The hyperfine ground state of a vacancy with 24 nuclei

A spin 1, S₁, has H = Σ A S₁·I (model values, MHz) with 3 × ¹⁴N (I = 1, A = 20), 6 × ¹⁴N (I = 1, A = 10), 3 × ¹⁴N (I = 1, A = 8), 6 × ¹¹B (I = 3/2, A = 6), 3 × ¹¹B (I = 3/2, A = 2) and 3 × ¹⁴N (I = 1, A = 1). Bound the lowest energy E₀.

Bounds are rounded outwards (lower ones down, upper ones up), term by term in the sums for δ. Errors come from the printed bounds.

E₀ is at least the sum of the minima of H's parts, and for spins a ≤ b a dot product lies between −a(b+1) and ab. Nucleus by nucleus, E₀ ≥ −3×20×1×(1 + 1) − 6×10×1×(1 + 1) − 3×8×1×(1 + 1) − 6×6×1×(3/2 + 1) − 3×2×1×(3/2 + 1) − 3×1×1×(1 + 1) = −399.

Call the groups' total spins S₂ to S₇. A star of bonds has no sign problem, so by Perron–Frobenius the ground state has each at its largest size, K = 3×1 = 3 for S₂, 6×1 = 6 for S₃, 3×1 = 3 for S₄, 6×3/2 = 9 for S₅, 3×3/2 = 9/2 for S₆ and 3×1 = 3 for S₇. Lieb–Mattis gives its total spin, S = |3 + 6 + 3 + 9 + 9/2 + 3 − 1| = 55/2. The collinear state gives E₀ ≤ −1×(20×3 + 10×6 + 8×3 + 6×9 + 2×9/2 + 1×3) = −210, and group by group E₀ ≥ −20×1×(3 + 1) − 10×1×(6 + 1) − 8×1×(3 + 1) − 6×1×(9 + 1) − 2×1×(9/2 + 1) − 1×1×(3 + 1) = −257.

Slice the couplings into nested layers, each with one coupling to a sum of spins S(…):
  10 S₁·S₂ ≥ −10×1×(3 + 1) = −40
  2 S₁·S(2,3) ≥ −2×1×(9 + 1) = −20
  2 S₁·S(2,3,4) ≥ −2×1×(12 + 1) = −26
  4 S₁·S(2,3,4,5) ≥ −4×1×(21 + 1) = −88
  S₁·S(2…6) ≥ −1×1×(51/2 + 1) = −26.5
  S₁·S(2…7) ≥ −1×1×(57/2 + 1) = −29.5
So E₀ ≥ −230.

Split S₁ into 2 spins 1/2, and minimize each alone. For spin 1/2 and A > 0 the ground state has every group up and the central spin down, mixed with single flip-flops. Its energy is −ΣAK/2 − δ, where the secular equation reads δ = Σ A²K/(2ΣAK + 2δ − A). Here 2ΣAK = 420 and A²K = 20²×3 = 1200, 10²×6 = 600, 8²×3 = 192, 6²×9 = 324, 2²×9/2 = 18, 1²×3 = 3. The right side falls with δ, so upper and lower bounds alternate, starting from half the largest A:
  δ ≤ 10 gives δ ≥ 1200/420 + 600/430 + 192/432 + 324/434 + 18/438 + 3/439 ≥ 2.857 + 1.395 + 0.444 + 0.746 + 0.041 + 0.006 = 5.489
  δ ≥ 5.489 gives δ ≤ 1200/410.978 + 600/420.978 + 192/422.978 + 324/424.978 + 18/428.978 + 3/429.978 ≤ 2.92 + 1.426 + 0.454 + 0.763 + 0.042 + 0.007 = 5.612
  δ ≤ 5.612 gives δ ≥ 1200/411.224 + 600/421.224 + 192/423.224 + 324/425.224 + 18/429.224 + 3/430.224 ≥ 2.9181 + 1.4244 + 0.4536 + 0.7619 + 0.0419 + 0.0069 = 5.6068
  δ ≥ 5.6068 gives δ ≤ 1200/411.2136 + 600/421.2136 + 192/423.2136 + 324/425.2136 + 18/429.2136 + 3/430.2136 ≤ 2.9182 + 1.4245 + 0.4537 + 0.762 + 0.042 + 0.007 = 5.6074
So E₀ ≥ −2×(420/4 + 5.6074) = −221.2148.

From above, couple spins of sizes a and b to c (a ⊗ b → c), step by step. In a coupled state Sᵢ acts as gᵢS(X) (projection theorem), with g = 1 at first. Joining X to Y adds the energy G times the product S(X)·S(Y), where G = Σ A gᵢgⱼ over the bonds between them:
  Align S(2,3,4,5) to 21: g = 1/7 for spin 3, 2/7 for spin 6 and 3/7 for spin 9.
  Align S(6,7) to 15/2: g = 2/5 for spin 3 and 3/5 for spin 9/2.
  S₁ with S(2,3,4,5), 1 ⊗ 21 → 20: product (420 − 2 − 462)/2 = −22, G = 20×(1/7) + 10×(2/7) + 8×(1/7) + 6×(3/7) = 66/7, energy −1452/7; g scales by (2 − 22)/420 = −1/21 and 22/21.
  S(1…5) with S(6,7), 20 ⊗ 15/2 → 55/2: product (783.75 − 420 − 63.75)/2 = 150, G = 2×(−1/21)×(3/5) + 1×(−1/21)×(2/5) = −8/105, energy −80/7.
So E₀ ≤ −1452/7 − 80/7 = −1532/7, with S = 55/2.

Diagonalizing 28 states certifies −221.123 ≤ E₀ ≤ −221.122 MHz. Measured from the upper end, and relative to the 11.122 that it gains below the collinear state, the errors are 1599% for nuclei, 323% for groups, 80% for layers, 0.83% for δ and 20% for the coupled state. At total Sᶻ = 55/2, ⟨Sᶻ⟩ ≈ −0.947 for S₁, 2.973 for S₂, 5.986 for S₃, 2.996 for S₄, 8.993 for S₅, 4.500 for S₆ and 3.000 for S₇, which add up to it apart from rounding.